Stark shift of iodoacetaldehyde at 10 kV/cm

Treat iodoacetaldehyde (SMILES O=CCI), with the dihedral I–C–C–O near 120°, as a rigid rotor with principal axes a, b and c, ignoring nuclear spin and any torsion or inversion (whose tunnelling can average away a component of a real dipole). Its calculated dipole (B3LYP/def2-SVPD) is 1.18 D along the a axis, 1.6 D along the b axis and 1.1 D along the c axis. With no angular momentum about the field, a state is a function of the field's direction n = (x, y, z) in the frame (a, b, c). In GHz, with its rounded rotational constants, a coupling of 0.5034 per D·kV/cm and L = −i n×∇ on the unit sphere,

H = 19.98 L_x² + 1.546 L_y² + 1.495 L_z² − 5.94x − 8.05y − 5.54z.

Bound its lowest eigenvalue E, and how well 10 kV/cm orients the dipole. All claims are about this model, not about experiment.

Bounds, including derived ones and any figure marked "at least", are rounded outwards (lower ones down, upper ones up), and the field term's minimum is rounded down. Gaps and percentages come from the printed bounds.

The field term alone gives E ≥ −11.4359. To use the kinetic energy, take Barta's bound E ≥ min Hψ/ψ with ψ = exp(k·n). The linear part of this local energy is (3.041k_x − 5.94)x + (21.475k_y − 8.05)y + (21.526k_z − 5.54)z, and the rest is −19.98(n×k)_x² − 1.546(n×k)_y² − 1.495(n×k)_z². Cancelling the linear part, with k ≈ (1.95, 0.375, 0.257), proves E ≥ −9.97. The better choice k = (0.8, 0.288, 0.198) has

Hψ/ψ ≈ −3.507x − 1.865y − 1.278z − 0.185x² + 0.689xy + 0.49xz − 1.74y² + 2.279yz − 2.647z².

Add 3.43(x² + y² + z² − 1), which is zero, and complete the squares:

3.245(x + 0.1061y + 0.07546z − 0.5403)² + 1.653(y + 0.6734z − 0.4515)² + 0.01514(z − 0.2596)² − 4.716.

Done in exact fractions, this gives E ≥ −4.72.

From above, k = (1.15, 0.34, 0.23) has |⟨n⟩| = coth 2|k| − 1/(2|k|) = 0.605766, with |k| = 1.22107, and energy (0.605766/1.22107)(1.5205·1.15² + 10.7375·0.34² + 10.763·0.23² − 5.94·1.15 − 8.05·0.34 − 5.54·0.23). Hence E ≤ −3.482.

For a convergent ladder, keep the spherical harmonics up to J, and within the rest replace the field term by its minimum, about −11.4359. That lowers H and leaves only shell J + 1 coupled; higher shells lie above 1.495(J + 2)(J + 3) − 11.4359. At J = 0 the coupled levels solve E = −5.94²/[3(−8.39 − E)] − 8.05²/[3(10.04 − E)] − 5.54²/[3(10.09 − E)], and the bound is the least of all these.

J | lower | Ritz (upper) | gap/|E| | time
0 | −9.9 | 0 | 281% | 5 ms
1 | −4.7 | −3.1 | 45% | 5 ms
2 | −3.531 | −3.514 | 0.48% | 6 ms
3 | −3.52588 | −3.52569 | 0.0054% | 6 ms
4 | −3.5258333 | −3.5258315 | 5.1×10⁻⁵% | 8 ms
5 | −3.5258329 | −3.5258328 | 2.8×10⁻⁶% | 10 ms

So the exponentials miss E by 34% from below and 1.2% from above, and the ladder passes them at J = 1 and J = 2. Second-order perturbation theory, −(5.94²/3.041 + 8.05²/21.475 + 5.54²/21.526)/3 = −5.35, is too low by at least 1.8. Harmonic libration about the field, with quanta 5.879 and 18.52, gives half their sum less 11.4359, or 0.764, too high by at least 4.2. Taken alone, the dipole along a gives [−2.5018, −2.5017], the dipole along b gives [−0.98793, −0.98792] and the dipole along c gives [−0.47129, −0.47128]; their sum is too low by at least 0.43.

E is concave in the field, and its slope against the relative field is −√(5.94² + 8.05² + 5.54²)⟨cos⟩, for the angle between dipole and field. At 9.9 and 10.1 kV/cm it is at least −3.47127 and −3.58062, against at most −3.52583 midway. So (−3.47127 + 3.52583)/0.01 ≤ √(5.94² + 8.05² + 5.54²)⟨cos⟩ ≤ (−3.52583 + 3.58062)/0.01, and for iodoacetaldehyde ⟨cos⟩ lies in [0.4770, 0.4792]. The last Ritz state has ⟨n⟩ = (0.572, 0.175, 0.12), uncertified, for a dipole along (0.519, 0.704, 0.484). The next eigenvalue of this H, 3.041 above E without a field, lies in [2.644207, 2.644208] by the last row's matrices, which is 6.17003 to 6.17005 above it.

Gaps and ratios use the printed bounds unless stated. Intermediate decimals and uncertified values are each rounded from full precision, but the libration estimate uses the printed ones. The comparisons with E use the table's best bounds, which are tighter than the worked exponentials'.